Ising model on the hcp lattice, with J₁, J₁′, J₂, J₃ and J₅

The infinite hcp lattice consists of the integer points (x, y, z) with x − y ≡ 0 mod 3 for even z and x − y ≡ 1 mod 3 for odd z, with metric R² = x² + xy + y² + 2z². Each site has a spin σ = ±1, and H = Σ J σᵢσⱼ, counting each pair once, with couplings labelled by symmetry class.

class | R² | example | pairs per site
1 | 3 | (0,0,0) to (1,1,0), Δz = 0 | 3
1′ | 3 | (0,0,0) to (1,0,1), Δz = ±1 | 3
2 | 6 | (0,0,0) to (0,2,1) | 3
3 | 8 | (0,0,0) to (0,0,2) | 1
5 | 11 | (0,0,0) to (1,1,2) | 6

Bound the ground-state energy per site, E₀, for (J₁, J₁′, J₂, J₃, J₅) = (3, 3, 1, −1, 1), (4, −4, −1, 2, 1), (5, 1, 1, 4, 2) and (20, 11, −1, −4, −7).

With spatial averages C = ⟨σᵢσⱼ⟩, the energy per site is E = 3J₁C₁ + 3J₁′C₁′ + 3J₂C₂ + J₃C₃ + 6J₅C₅. An inequality that holds in every state of a small cluster can be averaged over all the cluster's symmetry images. That makes it a linear constraint on these moments in any configuration, periodic or not. Below, a, b, c, … are the values on a cluster's sites, in order, and brackets give the classes of their pairs. Each step adds a constraint that the last optimum violates, and minimizes E again. The steps were picked from a wider search, with the final certificate known.

For (3, 3, 1, −1, 1), E = 9C₁ + 9C₁′ + 3C₂ − C₃ + 6C₅. Term by term, E ≥ −28 at the moments (C₁, C₁′, C₂, C₃, C₅) = (−1, −1, −1, 1, −1).
On the triangle a (0,0,0), b (1,0,1), c (1,1,2) [ab, bc in class 1′; ac in 5], ⟨(a+b+c)²⟩ = 3 + 4C₁′ + 2C₅ ≥ 1, as the sum is odd, so L₁ = 1 + 2C₁′ + C₅ ≥ 0. It was −2 at the last optimum; now linear programming gives E ≥ −19 at (−1, 0, −1, 1, −1).
On the equilateral triangle a (0,0,0), b (1,1,0), c (−1,2,0) [all pairs in class 1], (a+b+c)² ≥ 1 gives L₂ = 1 + 3C₁ ≥ 0. It was −2; now E ≥ −13 at (−1/3, 0, −1, 1, −1).
On (0,0,0), (−1,2,0), (1,1,2) [ab in 1; ac, bc in 5], (a+b+c)² ≥ 1 gives L₃ = 1 + C₁ + 2C₅ ≥ 0. It was −4/3; now E ≥ −12 at (−1/3, −1/3, −1, 1, −1/3).
On (0,0,0), (1,1,0), (0,2,1) [ab in 1; bc in 1′; ac in 2], (a+b+c)² ≥ 1 gives L₄ = 1 + C₁ + C₁′ + C₂ ≥ 0. It was −2/3; now E ≥ −10 at (−1/3, −1/3, −1/3, 1, −1/3).
On a (1,0,−1), b (0,0,0), c (1,1,0), d (−1,1,1), e (0,2,1) [bc, de in 1; ab, ac, bd, ce in 1′; be, cd in 2; ad, ae in 5], ⟨(a+b+c+d+e)²⟩ = 5 + 4C₁ + 8C₁′ + 4C₂ + 4C₅ ≥ 1, so L₅ = 1 + C₁ + 2C₁′ + C₂ + C₅ ≥ 0. It was −2/3; now E ≥ −8 at (−1/3, −1/3, 1/3, 1, −1/3).
The certificate is E + 8 = (3/2)L₁ + (7/4)L₂ + (3/4)L₃ + 3L₅ + (1 − C₃), in which no term is negative. From above, a search of periodic cells suggests σ = −1 only where y + 2z ≡ 0, 1 mod 4 (8-site cell). Per cell 16 of 24, 16 of 24, 8 of 24, 0 of 8 and 32 of 48 pairs are antiparallel, which matches the optimum, so E₀ = −8.
Relative to the ordering energy (a uniformly random configuration’s energy minus this one’s), 8, the gap went 250%, 138%, 63%, 50%, 25%, 0, and dropping one constraint reopens it to 13% (L₁), 44% (L₂), 13% (L₃) or 25% (L₅). For general couplings the multipliers are (3J₁′ − 6J₂)/2 on L₁, (4J₁ + J₁′ − 4J₂ − 4J₅)/4 on L₂, (12J₅ − 3J₁′)/4 on L₃, 3J₂ on L₅ and −J₃ on (1 − C₃). Varying J₁′ alone, the proof holds for 2 ≤ J₁′ ≤ 4. Below 2 the structure is beaten by σ = −1 only where x + y + z ≡ 0 mod 2 (4-site cell), with moments (−1/3, 1/3, −1, 1, −1/3).

For (4, −4, −1, 2, 1), E = 12C₁ − 12C₁′ − 3C₂ + 2C₃ + 6C₅. With L₁ to L₅, E ≥ −23 at (−1/3, 1, 1, −1, −1/3).
On the sites of L₁, (a−b+c)² ≥ 1 gives L₆ = 1 − 2C₁′ + C₅ ≥ 0. It was −4/3; now E ≥ −15 at (−1/3, 1, 1, −1, 1).
On (0,0,0), (0,2,1), (0,0,2) [ab, bc in 2; ac in 3], (a−b+c)² ≥ 1 gives L₇ = 1 − 2C₂ + C₃ ≥ 0. It was −2; now E ≥ −12 at (−1/3, 1, 0, −1, 1).
On (0,0,0), (1,0,1), (0,0,2) [ab, bc in 1′; ac in 3], (a−b+c)² ≥ 1 gives L₈ = 1 − 2C₁′ + C₃ ≥ 0. It was −2; now E ≥ −35/3 at (−1/3, 1/3, 1/3, −1/3, −1/3).
On a (0,0,0), b (1,1,0), c (−1,2,0), d (1,0,1), e (0,2,1) [ab, ac, bc, de in 1; ad, bd, be, ce in 1′; ae, cd in 2], ⟨(a+b+c−d−e)²⟩ = 5 + 8C₁ − 8C₁′ − 4C₂ ≥ 1, so L₉ = 1 + 2C₁ − 2C₁′ − C₂ ≥ 0. It was −2/3; now E ≥ −29/3 at (−1/3, 1/3, −1/3, −1/3, −1/3).
On a (2,−1,0), b (0,0,0), c (1,1,0), d (1,0,1), e (0,0,2), f (1,1,2) [ab, ac, bc, ef in 1; ad, bd, cd, de, df in 1′; be, cf in 3; ae, af, bf, ce in 5], ⟨(2a+b+c−d+e+f)²⟩ = 9 + 12C₁ − 12C₁′ + 4C₃ + 12C₅ ≥ 1, so L₁₀ = 2 + 3C₁ − 3C₁′ + C₃ + 3C₅ ≥ 0. It was −4/3; now E ≥ −7 at (−1/3, 3/5, −13/15, 1/5, 1/5).
The certificate is E + 7 = 3L₉ + 2L₁₀. Take σ = −1 only where y ≡ 0, 1 mod 4 (8-site cell). Per cell 16 of 24, 8 of 24, 16 of 24, 0 of 8 and 32 of 48 pairs are antiparallel, and the moments are (−1/3, 1/3, −1/3, 1, −1/3), so E₀ = −7.
Relative to the ordering energy, 7, the gap went 229%, 114%, 71%, 67%, 38%, 0, and dropping one constraint reopens it to 63% (L₉) or 38% (L₁₀). The simpler choice of σ = −1 only where x + y + z ≡ 0 mod 2 (4-site cell) has moments (−1/3, 1/3, −1, 1, −1/3), so the certificate's nonzero term is L₉ = 2/3, and it lies 3·(2/3) = 2 above the lower bound.

For (5, 1, 1, 4, 2), E = 15C₁ + 3C₁′ + 3C₂ + 4C₃ + 12C₅. With L₁ to L₁₀, E ≥ −37/3 at (−1/3, −2/9, 0, −1, −2/9).
On the sites of L₈, (a+b+c)² ≥ 1 gives L₁₁ = 1 + 2C₁′ + C₃ ≥ 0. It was −4/9; now E ≥ −59/5 at (−1/3, −1/5, 1/15, −3/5, −1/3).
On (0,0,0), (1,1,0), (0,0,2) [ab in 1; ac in 3; bc in 5], (a+b+c)² ≥ 1 gives L₁₂ = 1 + C₁ + C₃ + C₅ ≥ 0. It was −4/15; now E ≥ −11 at (−1/3, −1/9, −1/9, −1/3, −1/3).
On a (0,0,0), b (1,1,0), c (−1,2,0), d (0,0,2), e (1,1,2) [ab, ac, bc, de in 1; ad, be in 3; ae, bd, cd, ce in 5], ⟨(a+b+c+d+e)²⟩ = 5 + 8C₁ + 4C₃ + 8C₅ ≥ 1, so L₁₃ = 1 + 2C₁ + C₃ + 2C₅ ≥ 0. It was −2/3; now E ≥ −9 at (−1/3, 1/9, −5/9, 1/3, −1/3).
On a (0,0,0), b (1,1,0), c (−1,2,0), d (1,0,1), e (−1,1,1), f (0,2,1), g (0,0,2), k (1,1,2), l (−1,2,2) [ab, ac, bc, de, df, ef, gk, gl, kl in 1; ad, ae, bd, bf, ce, cf, dg, dk, eg, el, fk, fl in 1′; af, be, cd, dl, ek, fg in 2; ag, bk, cl in 3; ak, al, bg, bl, cg, ck in 5], ⟨(a+b+c+d+e+f+g+k+l)²⟩ = 9 + 18C₁ + 24C₁′ + 12C₂ + 6C₃ + 12C₅ ≥ 1, so L₁₄ = 4 + 9C₁ + 12C₁′ + 6C₂ + 3C₃ + 6C₅ ≥ 0. It was −2; now E ≥ −8 at (−1/3, 1/9, −2/9, 1/3, −1/3).
On a (2,−1,0), b (0,0,0), c (1,1,0), d (1,0,1), e (2,−1,2), f (0,0,2), g (1,1,2) [ab, ac, bc, ef, eg, fg in 1; ad, bd, cd, de, df, dg in 1′; ae, bf, cg in 3; af, ag, be, bg, ce, cf in 5], ⟨(a+b+c−d+e+f+g)²⟩ = 7 + 12C₁ − 12C₁′ + 6C₃ + 12C₅ ≥ 1, so L₁₅ = 1 + 2C₁ − 2C₁′ + C₃ + 2C₅ ≥ 0. It was −2/9; now E ≥ −23/3 at (−1/3, 0, 0, 1/3, −1/3).
The certificate is E + 23/3 = (7/6)L₂ + 2L₃ + L₁₃ + (1/2)L₁₄ + (3/2)L₁₅. Take σ = −1 only where 4x + 3z ≡ 0, 1, 3, 4, 6, 7 mod 12 (12-site cell). Per cell 24 of 36, 18 of 36, 18 of 36, 4 of 12 and 48 of 72 pairs are antiparallel, which matches the optimum, so E₀ = −23/3.
Relative to the ordering energy, 23/3, the gap went 61%, 54%, 43%, 17%, 4.3%, 0, and dropping one constraint reopens it to 6.1% (L₂), 17% (L₃), 4.3% (L₁₃), 13% (L₁₄) or 4.3% (L₁₅). As C₂ = −(1/6)L₂ − (3/2)L₁₃ + (1/6)L₁₄ + L₁₅, any configuration within ε of E₀ has −(3/2)ε ≤ C₂ ≤ (2/3)ε.

For (20, 11, −1, −4, −7), E = 60C₁ + 33C₁′ − 3C₂ − 4C₃ − 42C₅. With L₁ to L₁₅, E ≥ −102 at (−1/3, −1, 1, 1, 1).
On the sites of L₃, (a+b−c)² ≥ 1 gives L₁₆ = 1 + C₁ − 2C₅ ≥ 0. It was −4/3; now E ≥ −63 at (−1/3, −2/3, 1, 1, 1/3).
On (0,0,0), (1,1,0), (1,0,1) [ab in 1; ac, bc in 1′], (a+b+c)² ≥ 1 gives L₁₇ = 1 + C₁ + 2C₁′ ≥ 0. It was −2/3; now E ≥ −52 at (−1/3, −1/3, 1, 1, 1/3).
On the sites of L₁₂, (a+b−c)² ≥ 1 gives L₁₈ = 1 + C₁ − C₃ − C₅ ≥ 0. It was −2/3; now E ≥ −145/3 at (−1/3, −1/3, 2/3, 1/3, 1/3).
On (0,2,−1), (0,0,0), (1,0,1) [bc in 1′; ab in 2; ac in 5], (b+c−a)² ≥ 1 gives L₁₉ = 1 + C₁′ − C₂ − C₅ ≥ 0. It was −1/3; now E ≥ −142/3 at (−1/3, −1/3, 1/3, 1/3, 1/3).
On the triangular bipyramid a (1,0,−1), b (2,−1,0), c (0,0,0), d (1,1,0), e (1,0,1) [bc, bd, cd in 1; ab, ac, ad, be, ce, de in 1′; ae in 3], ⟨(a+b+c+d+e)²⟩ = 5 + 6C₁ + 12C₁′ + 2C₃ ≥ 1, so L₂₀ = 2 + 3C₁ + 6C₁′ + C₃ ≥ 0. It was −2/3; now E ≥ −44 at (−1/3, −2/9, 4/9, 1/3, 1/3).
On the sites of L₁₃, ⟨(a+b+c−d−e)²⟩ = 5 + 8C₁ − 4C₃ − 8C₅ ≥ 1, so L₂₁ = 1 + 2C₁ − C₃ − 2C₅ ≥ 0. It was −2/3; now E ≥ −112/3 at (−1/3, −1/9, 1/3, −1/3, 1/3).
On a (2,−1,−2), b (0,0,−2), c (1,1,−2), d (1,0,−1), e (1,−2,0), f (2,−1,0), g (0,0,0), k (3,0,0), l (1,1,0), m (−1,2,0), o (1,0,1), p (2,−1,2), r (0,0,2), s (1,1,2), add these lines, whose means follow the arrows:
  2(fg + fl + gl) + ab + ac + bc + ef + eg + fk + gm + kl + lm + pr + ps + rs → 18C₁
  ad + bd + cd + op + or + os → 6C₁′
  −2(de + dk + dm + eo + ko + mo) → −12C₂
  3do − (af + bg + cl + fp + gr + ls) → −3C₃
  −(ae + ag + ak + al + be + bf + bl + bm + cf + cg + ck + cm + ep + er + fr + fs + gp + gs + kp + ks + lp + lr + mr + ms) → −24C₅
Over 2¹⁴ states the least sum is −15, so L₂₂ = 5 + 6C₁ + 2C₁′ − 4C₂ − C₃ − 8C₅ ≥ 0. It was −8/9; now E ≥ −110/3 at (−1/3, −1/9, 1/9, −1/3, 1/3).
The certificate is E + 110/3 = (53/12)L₂ + (19/2)L₁₆ + (21/4)L₂₀ + (17/2)L₂₁ + (3/4)L₂₂. Take σ = −1 only at (0,0,0), (−1,2,0), (0,3,0), (0,−1,1), (−1,1,1), (2,1,1), (1,1,2), (−1,2,2), (1,4,2), (0,−1,3), (1,0,3), (1,3,3), with periods (3,−3,0), (3,3,0), (0,0,4) (24-site cell). Per cell 48 of 72, 40 of 72, 32 of 72, 16 of 24 and 48 of 144 pairs are antiparallel, which matches the optimum, so E₀ = −110/3.
Relative to the ordering energy, 110/3, the gap went 178%, 72%, 42%, 32%, 29%, 20%, 1.8%, 0, and dropping one constraint reopens it to 4.8% (L₂), 17% (L₁₆), 7.9% (L₂₀), 15% (L₂₁) or 1.8% (L₂₂). For general couplings the multipliers are (12J₁ − 8J₁′ − J₂ + 4J₃ + 12J₅)/12 on L₂, (4J₂ + 2J₃ − J₁′ − 6J₅)/2 on L₁₆, (2J₁′ + J₂)/4 on L₂₀, (J₁′ + 2J₂ − 2J₃)/2 on L₂₁ and −3J₂/4 on L₂₂. Varying J₅ alone, the proof holds for −137/12 ≤ J₅ ≤ −23/6. Above −23/6 the structure is beaten by σ = −1 only where x + y ≡ 0 mod 2 (4-site cell, B19 order), with moments (−1/3, −1/3, 1, 1, −1/3).

The searches whose results were kept took 2 s.